Inner projections for two particles on a 4-sphere, with dipolar repulsion

Two spin-½ fermions on the surface of a 4-sphere in ℝ⁵ have H = −½(∇₁² + ∇₂²) + V, with V = 8/r³ along the chord r, for unit radius. E is the second level of symmetry ¹S, whose states are functions of r alone.

Bounds are rounded outwards (lower ones down, upper ones up). Gaps come from the printed numbers.

Write the state as f(r) times the free state with orbital momenta 0 and 0. On f, H = K + V, and means ⟨…⟩ have the weight r³(4 − r²) on [0, 2]. Here Krᵏ = ¼k(k + 6) rᵏ − k(k + 2) rᵏ⁻², so Kr = −3/r + (7/4)r and Kr² = −8 + 4r². Its levels are 0, 4, 10, 18, … ⟨Krᵏ⟩ = 0 and ⟨r⟩ = 48/35 give ⟨r⁻¹⟩ = 4/5, ⟨r²⟩ = 2, ⟨r³⟩ = 64/21, ⟨r⁴⟩ = 24/5, ⟨r⁵⟩ = 256/33, ⟨r⁶⟩ = 64/5 and ⟨r⁷⟩ = 3072/143.

Schwarz's inequality gives V ≥ |g⟩⟨g|/⟨g²/V⟩ for any g. Choosing g = (K − ε)f makes this weaker repulsion solvable: it lifts as many of K's levels above ε as the quadratic form G = ⟨fg⟩ + ⟨g²/V⟩ has negative directions. Try f = 1 − (1/2)r², with Kf = 4 − 2r² and 1/V = r³/8:
⟨f²⟩ = ⟨1 − r² + (1/4)r⁴⟩ = 1 − 2 + 6/5 = 1/5
⟨r³f²⟩ = ⟨r³ − r⁵ + (1/4)r⁷⟩ = 64/21 − 256/33 + 768/143 = 1984/3003.
So G = (248/3003)(ε − 4)² − (1/5)(ε − 4), negative from 4.000 to 6.422. Hence E ≥ 6.421.

At ε = 8.83, one of two levels must be lifted:
f = 1 + 4.03r − 2.96r²
g = −12.09/r + 14.85 − 28.5324r + 14.2968r²
⟨fg⟩ ≈ −10.9596
⟨g²/V⟩ ≈ 10.9564.
G ≈ −0.0032 < 0, so E ≥ 8.83. Bazley's projection on 2, 3, 4, 8 and 16 of K's eigenfunctions gives 8.750, 9.290, 9.291, 9.30277 and 9.30346481.

Building f from the first n of 1, r, r², …, with Rayleigh–Ritz in the same, encloses E. Gaps are relative to V's shift of this level, about 5.30.
n | lower | upper | gap | time
3 | 8.83 | 12.05 | 61% | 20 ms
4 | 9.280 | 9.357 | 1.5% | 20 ms
6 | 9.30319 | 9.30392 | 0.014% | 20 ms
8 | 9.303458 | 9.303473 | 0.00028% | 30 ms
12 | 9.30346506 | 9.30346534 | 5.3×10⁻⁶% | 60 ms
16 | 9.3034652368 | 9.3034652424 | 1.1×10⁻⁷% | 0.12 s
So 9.3034652368 ≤ E ≤ 9.3034652424.